A Delsarte–Yudin test of the harmonic frame {0, 1, 3, 6, 7, 13} modulo 18 as a ground state of 1/r on ℂP⁵

N = 18 pure states of a system with 6 levels act as classical particles. Unit vectors x and y have the distance r = √(1 − |⟨x,y⟩|²). The energy E sums 1/r over all 153 pairs, and E₀ is its minimum. The candidate is the states with amplitudes ω^(ja)/√6, where ω = exp(2πi/18), a runs over 0, 1, 3, 6, 7, 13, and j = 0, …, 17.

Bounds are rounded outwards (lower ones down, upper ones up). Unlike other decimals, differences from a bound (also as percentages) use its printed value.

Among the a, the differences 1, 2, …, 9 modulo 18 occur 2, 1, 2, 1, 2, 4, 2, 1, 0 times. So |Σ ω^(ja)|² = 4, 0, 13, 0, 4, 9, 4, 0, 4 for j = 1, …, 9, and dividing by 36 gives the squared overlaps.

With t = |⟨x,y⟩|², a pair has f(t) = 1/(1 − t)^(1/2). The zonal polynomials of ℂP⁵ are P₁ = (6t − 1)/5, P₂ = (28t² − 14t + 1)/15, P₃ = (120t³ − 108t² + 24t − 1)/35, … Decimals are calculated from unrounded values, and then rounded.
t | partners n | f | P₁ | P₂ | P₃
0 | 6 | 1 | −1/5 | 1/15 | −1/35
1/9 | 7 | 1.06066 | −1/15 | −17/1215 | 121/8505
1/4 | 2 | 1.1547 | 1/10 | −1/20 | 1/280
13/36 | 2 | 1.25109 | 7/30 | −131/4860 | −1489/68040
So E/N = ½ Σ n f = 9.1181. The candidate's structure factors S_k = 1 + Σ n P_k are S₁ = 0, S₂ = 31/27, S₃ = 337/378, so it's a 1-design. Any configuration's S_k are sums of squares, and for h = Σ c_k P_k,
2E/N = 18c₀ − h(1) + Σ n (f − h) + Σ_(k≥1) c_k S_k.
A bound needs h ≤ f and c₁, c₂, … ≥ 0.

Interpolating f at its own 0, 1/9, 1/9, 1/4, 1/4, 13/36, 13/36 gives Newton coefficients 1, 0.545942, 0.456118, 0.493043, 0.566004, 0.777036, 1.09509, and h = 1.1109 + 0.701928 P₁ + 0.593245 P₂ + 0.470204 P₃ + 0.29835 P₄ + 0.129313 P₅ + 0.0287175 P₆. It proves E₀/N ≥ 8.3317, and misses the candidate by (c₂S₂ + c₃S₃ + c₄S₄ + c₅S₅ + c₆S₆)/2 ≈ 0.786.

With S₁ = 0 the 17 partners have the mean t = 2/17, so Jensen's inequality suggests a tangent there. At t = 2/17, f = 1.06458 and f′ = 0.603263, so the tangent is h = 1.09415 + 0.502719 P₁. The slack f − h = (t − 2/17)² f⁽²⁾(ξ)/2 is nonnegative, like every derivative of f. Hence E₀/N ≥ (18c₀ − h(1))/2 ≈ (18 × 1.09415 − 1.59687)/2, and
9.0489 ≤ E₀/N ≤ 9.1181.

These bounds differ by 0.0692, which is 21% of the 0.326 saved over random positions. Of the slack, 27.7% comes from t = 0, 0.1% from t = 1/9, 14.9% from t = 1/4 and 57.3% from t = 13/36. The candidate is not a ground state: numerical descent reaches a verified E/N ≤ 9.0490, which is below the candidate's E/N by 0.0691, or over 99% of the gap. So 9.0489 ≤ E₀/N ≤ 9.0490.